Eight impenetrable particles of unequal masses

Point particles of masses 1, 1, 1, 1, 2, 1, 1 and 1 keep that order in a hard box of length 1. H = −Σ(1/mᵢ)∂ᵢ², and ψ vanishes at every contact, so this is a billiard in an 8-simplex. Bound its ground energy E, in units of π².

Bounds are rounded outwards (lower ones down, upper ones up). Percentages come from the printed bounds.

Equal masses m are free fermions with E = 204/m, and adding mass lowers E, so 102 ≤ E ≤ 204.

Let s₀, …, s₈ be the gaps. Their product φ is positive, and its local energy Hφ/φ, whose minimum is a lower bound (Barta), is 2/(s₀s₁) + 2/(s₁s₂) + 2/(s₂s₃) + 2/(s₃s₄) + 1/(s₄s₅) + 2/(s₅s₆) + 2/(s₆s₇) + 2/(s₇s₈). Apply AM–GM with the weights (8, 6, 6, 7, 4, 7, 5, 8)/51. The resulting monomial is least at s = (8, 14, 12, 13, 11, 11, 12, 13, 8)/102, so π²E ≥ 8×51³/(5⁵·6¹²·7¹⁴·8³⁶·11²²·12²⁴·13²⁶·14¹⁴)^(1/51), or E ≥ 117.7.

Dropping the kinetic energy of every (k + 1)-th particle turns it into a wall that may stand anywhere. A block between walls costs e/length², and by Hölder the blocks together cost at least (Σ∛e)³. Unequal blocks are triangles and tetrahedra, certified by finite elements. Their e and all cube roots are rounded down.

k | frozen particles | blocks' masses and e | cost
1 | 1, 3, 5, 7 | (1) 1; (1) 1; (1) 1; (1) 1 | (1 + 1 + 1 + 1)³ ≥ 64.00
1 | 2, 4, 6, 8 | (1) 1; (1) 1; (2) 1/2; (1) 1 | (1 + 1 + 0.793 + 1)³ ≥ 54.56
2 | 1, 4, 7 | (1, 1) 5; (2, 1) 3.643; (1) 1 | (1.709 + 1.538 + 1)³ ≥ 76.60
2 | 2, 5, 8 | (1) 1; (1, 1) 5; (1, 1) 5 | (1 + 1.709 + 1.709)³ ≥ 86.23
2 | 3, 6 | (1, 1) 5; (1, 2) 3.643; (1, 1) 5 | (1.709 + 1.538 + 1.709)³ ≥ 121.7
3 | 1, 5 | (1, 1, 1) 14; (1, 1, 1) 14 | (2.410 + 2.410)³ ≥ 111.9
3 | 2, 6 | (1) 1; (1, 1, 2) 11.25; (1, 1) 5 | (1 + 2.240 + 1.709)³ ≥ 121.2
3 | 3, 7 | (1, 1) 5; (1, 2, 1) 11.72; (1) 1 | (1.709 + 2.271 + 1)³ ≥ 123.5
3 | 4, 8 | (1, 1, 1) 14; (2, 1, 1) 11.25 | (2.410 + 2.240)³ ≥ 100.5

Each particle moves in k of its k + 1 rows, so E ≥ 64.00 + 54.56 ≥ 118.5, E ≥ (76.60 + 86.23 + 121.7)/2 ≥ 142.2 and E ≥ (111.9 + 121.2 + 123.5 + 100.5)/3 ≥ 152.3. From above, try Πsᵃ, with a power a for each gap.

gap | adjacent Σ1/m | a | Σ(1/m)/(2a − 1) | mean s
s₀ | 1 | 5/4 | 2/3 | 3.5/35 = 0.100
s₁ | 1 + 1 = 2 | 3/2 | 1 | 4/35 = 0.114
s₂ | 1 + 1 = 2 | 3/2 | 1 | 4/35 = 0.114
s₃ | 1 + 1 = 2 | 3/2 | 1 | 4/35 = 0.114
s₄ | 1 + 1/2 = 3/2 | 3/2 | 3/4 | 4/35 = 0.114
s₅ | 1/2 + 1 = 3/2 | 3/2 | 3/4 | 4/35 = 0.114
s₆ | 1 + 1 = 2 | 3/2 | 1 | 4/35 = 0.114
s₇ | 1 + 1 = 2 | 3/2 | 1 | 4/35 = 0.114
s₈ | 1 | 5/4 | 2/3 | 3.5/35 = 0.100

With Σ(2a + 1) = 35 and the fourth column's sum, Dirichlet's integral gives π²E ≤ 34×33×(47/6)/4. A polynomial factor improves on it:

degree | terms | E ≤ | excess over 152.3 | time
0 | 1 | 222.7 | 46% | 9 ms
1 | 9 | 221.0 | 45% | 5 ms
2 | 45 | 205.1 | 35% | 8 ms
3 | 165 | 201.7 | 32% | 70 ms

So 152.3 ≤ E ≤ 201.7, where the lower bound is that of k = 3. The last trial state has the mean gaps (0.094, 0.119, 0.120, 0.119, 0.109, 0.109, 0.118, 0.118, 0.094).